Young-diagram inequalities for the SU(3) distorted diamond chain

For each n ∈ ℤ, the sites aₙ, bₙ and cₙ have three states (colours), P swaps two sites, and

H = Σₙ [2 [P(aₙ, bₙ) + P(cₙ, aₙ₊₁)] + 3 P(bₙ, cₙ) + 4 [P(aₙ, cₙ) + P(bₙ, aₙ₊₁)]].

Bound the ground-state energy per cell, e, in exact rationals.

Bounds and percentage ranges are rounded outwards (lower ends down, upper ends up), but values after ≈ are rounded to the nearest. The gap and percentages come from the printed bounds.

Averaged over n, let x = ⟨P(aₙ, bₙ) + P(cₙ, aₙ₊₁)⟩/2, y = ⟨P(bₙ, cₙ)⟩ and z = ⟨P(aₙ, cₙ) + P(bₙ, aₙ₊₁)⟩/2, so that e = 4x + 3y + 8z. A block here is two groups of sites, with one coupling inside each and one between them. The sum P(A) of all swaps in a group equals Σ(column − row) over the boxes of its Young diagram, which has at most three rows and is written by row lengths. The swaps across are P(A; B) = P(A ∪ B) − P(A) − P(B), and α⊗β → γ gives the diagrams of A, B and A ∪ B. A block's lowest level, averaged over its images under the lattice's symmetries, is a linear inequality on the means, and a linear program combines these.

Single bonds give x ≥ −1, y ≥ −1 and z ≥ −1, so e ≥ −4 − 3 − 8 = −15. Such blocks of three gain nothing in x, y and z alone.

Blocks of up to four sites:
- 2P(a₁, b₁; c₁) − P(a₁, b₁) is least for [11]⊗[1] → [111], at 2(−3 + 1) − (−1) = −3, tied with [2]⊗[1] → [21], so −x + 2y + 2z ≥ −3.
- P(a₁, a₂; b₁, c₁) is least for [11]⊗[2] → [211], at −2 + 1 − 1 = −2, tied with [2]⊗[11] → [211] and [2]⊗[2] → [22], so x + z ≥ −1 (the last optimum had −2).
Then e = (4/3)(−x + 2y + 2z) + (16/3)(x + z) + (1/3)y ≥ −4 − 16/3 − 1/3 = −29/3 ≈ −9.6667. An optimal point is x = −1/3, y = −1, z = −2/3. Such blocks of five or six gain nothing in x, y and z alone.

All two-group blocks of up to six among seven consecutive sites (ordered a₁, b₁, c₁, a₂, …), with 12 unknowns, stay at −29/3.

From above, take products of antisymmetrized blocks. A swap is −1 inside one, and between blocks its mean is the chance of equal colours. Periods of 1, 2, 3 and 4 cells were searched.
- Single sites, repeated every cell: give colour 1 to a₁, colour 2 to b₁ and colour 3 to c₁. Then x = 0, y = 0 and z = 0, so e ≤ 0.
- Pairs, repeated every two cells: antisymmetrize a₁c₁ in colours {1, 2}, b₁a₂ in colours {1, 3} and b₂c₂ in colours {2, 3}. Then x = 1/4, y = (1/4 − 1)/2 = −3/8 and z = (−2×1 + 2×1/4)/4 = −3/8, so e ≤ −25/8 = −3.125.
- Up to three sites, repeated every cell: antisymmetrize a₁b₁c₁ in a singlet. Then x = (−1 + 1/3)/2 = −1/3, y = −1 and z = (−1 + 1/3)/2 = −1/3, so e ≤ −7.

Numerically, weighted clusters of 9 sites certify e ≥ −8.550 (2 s for the best cluster tried), and a matrix-product state of bond dimension 32 certifies e ≤ −8.078 (2 s). The gap between the rational bounds −29/3 and −7 is 2.67, about 20% of the best upper bound's depth below the infinite-temperature energy of 5. By the numerical bounds, the rational lower bound's own error is 41 to 60% of that gap.

The matrix-product state has x = −0.235, y = −0.945 and z = −0.538 (uncertified). Its excess over −29/3, which includes its own error, is the sum of each inequality's slack times its multiplier:

inequality | slack | multiplier | product
−x + 2y + 2z ≥ −3 | 0.269 | 4/3 | 0.359
x + z ≥ −1 | 0.227 | 16/3 | 1.211
y ≥ −1 | 0.055 | 1/3 | 0.018

These products, from the rounded means, add up to 1.588.

With coupling J on the z bonds, e = 4x + 3y + 2Jz. Other blocks then matter too:
- 2P(a₁, c₁; b₁) − P(a₁, c₁) is least for [11]⊗[1] → [111], at 2(−3 + 1) − (−1) = −3, tied with [2]⊗[1] → [21], so 2x + 2y − z ≥ −3.

J | optimal x, y, z | e ≥
0 to 2 | −2/3, −1, −1/3 | −17/3 − (2/3)J
2 to 17/4 | −1/3, −1, −2/3 | −13/3 − (4/3)J
17/4 to 12 | 0, −1/2, −1 | −3/2 − 2J